Freezing one spin at a time: a lower bound for an acyclic C₁₃H₁₅ anion in the Hubbard model

The neutral parent is C₁₃H₁₅, with the SMILES [CH2]C=CC=C(C=CC=C)C=CC=C. Its 13 carbons, numbered in that order, have one π orbital each, and the 12 bonds are 1–2–…–9, 10–11–12–13 and 5–10. The Hamiltonian is H = −t Σ hᵢⱼ + U Σ nᵢ↑nᵢ↓, where hᵢⱼ = Σσ (c†ᵢσ cⱼσ + h.c.) hops along a bond. Here t = 1 and U = 6, so energies are in units of t.

We bound E₀, the lowest energy of this finite lattice model with 14 π electrons, from below using only 13×13 matrices.

Bounds are rounded outwards (lower ones down, upper ones up), unless marked “about”. Gaps and percentages come from the printed numbers.

The Hückel levels are ±2.101, ±1.618 (twice), ±1.259, ±0.618 (twice) and 0, so 14 free electrons close a shell below a gap of 0.618. Minimizing the one-body part and the interaction separately gives about −9.66. From above, the best determinant found, which breaks spin symmetry with |n↑ − n↓| up to 0.94, gives 1.159 and a matrix-product state of bond dimension 200 gives E₀ ≤ −0.706, a correlation energy of 1.865.

Every multiplet has a state with seven electrons of each spin. Write H = H↑ + H↓, where H↑ has the up spins' one-body terms and half of the interaction. The down electrons don't move in H↑ (a Falicov–Kimball model), so its minimum is found by freezing them on seven atoms, raising those by 3, and filling the lowest seven levels. H↓ has the same minimum. There are 1,716 patterns, in 330 symmetry classes, and all were bounded in interval arithmetic in 0.03 s. These are the lowest eight and the highest two. A bond is cut if just one of its ends holds a frozen electron.

frozen on | equivalent patterns | bonds cut | moving electrons there | energy ≥
{2, 4, 5, 6, 8, 10, 12} | 1 | 9 | 1.55 | −1.0596
{2, 3, 4, 6, 8, 10, 12} | 3 | 10 | 1.58 | −0.9600
{1, 3, 5, 6, 8, 10, 12} | 3 | 10 | 1.58 | −0.8666
{1, 4, 5, 6, 8, 10, 12} | 3 | 8 | 1.55 | −0.8650
{1, 2, 3, 6, 8, 10, 12} | 3 | 9 | 1.58 | −0.8339
{1, 2, 3, 5, 7, 9, 12} | 6 | 9 | 1.56 | −0.8032
{1, 2, 4, 6, 8, 10, 12} | 3 | 11 | 1.63 | −0.8026
{1, 3, 6, 7, 8, 10, 12} | 6 | 9 | 1.58 | −0.7829
{1, 2, 3, 8, 9, 12, 13} | 3 | 3 | 1.52 | 0.5449
{1, 2, 3, 4, 7, 8, 9} | 6 | 2 | 1.70 | 0.6116

With {2, 4, 5, 6, 8, 10, 12} frozen, the filled levels are −0.752, −0.706 (twice), −0.154, −0.122 (twice) and 1.504, and the next is 3.122. Before rounding, the filled levels add up to the table's first energy, so E₀ ≥ 2×(−1.0596) = −2.1192. That closes 84% of the distance from −9.66 to the upper bound and leaves 76% of the correlation energy.

Nothing yet makes the frozen and the moving electrons share one density, as the two spins do at Sᶻ = 0 in any multiplet. Adding Σ wᵢ(nᵢ↑ − nᵢ↓) to H↑ and subtracting it from H↓ leaves H unchanged, and keeps the halves mirror images. A moving electron now pays wᵢ and a frozen one −wᵢ. The table gives mean densities per spin and atom for the pattern above, each rounded on its own, and tuned values of w, with w₁ = 0.

equivalent atoms | frozen | moving | trial state | w
1, 9, 13 | 0 | 0.93 | 0.51 | 0
2, 8, 12 | 1 | 0.13 | 0.52 | −0.1
3, 7, 11 | 0 | 0.89 | 0.55 | −0.08
4, 6, 10 | 1 | 0.21 | 0.55 | −0.07
5 | 1 | 0.53 | 0.60 | −0.15

lowest patterns now | bonds cut | filled levels' sum ≥ | Σw over the pattern | energy ≥
{2, 4, 5, 6, 8, 10, 12} | 9 | −1.4360 | −0.66 | −0.7760
{2, 3, 4, 6, 8, 10, 12} | 10 | −1.3613 | −0.59 | −0.7713
{1, 2, 3, 5, 7, 9, 12} | 9 | −1.2767 | −0.51 | −0.7667
{1, 2, 3, 6, 8, 10, 12} | 9 | −1.2866 | −0.52 | −0.7666
{1, 4, 6, 7, 8, 10, 12} | 9 | −1.2560 | −0.49 | −0.7660
{1, 4, 5, 6, 8, 10, 12} | 8 | −1.3232 | −0.56 | −0.7632

So E₀ ≥ 2×(−0.7760) = −1.5520, and the gap shrinks by 40%, to 45% of the correlation energy. For other U and electron numbers N the same steps give:

U | N | a lowest pattern at w = 0 | bonds cut | E₀ ≥ | with tuned w | E₀ ≤ (determinant)
−4 | 14 | {1, 3, 5, 7, 9, 11, 13} | 12 | −36.181 | −35.873 | −33.629
0.5 | 14 | {2, 4, 5, 6, 8, 10, 12} | 9 | −13.964 | −13.872 | −13.773
2 | 14 | {2, 4, 5, 6, 8, 10, 12} | 9 | −9.745 | −9.395 | −8.117
4 | 14 | {2, 4, 5, 6, 8, 10, 12} | 9 | −5.503 | −4.984 | −2.478
8 | 14 | {2, 4, 5, 6, 8, 10, 12} | 9 | 0.790 | 1.374 | 4.009
16 | 14 | {2, 4, 5, 6, 8, 10, 12} | 9 | 10.493 | 10.979 | 13.140
6 | 12 | {1, 3, 7, 9, 11, 13} | 9 | −8.120 | −7.552 | −4.841
6 | 16 | {2, 3, 4, 5, 6, 7, 8, 11} | 5 | 7.838 | 8.463 | 11.563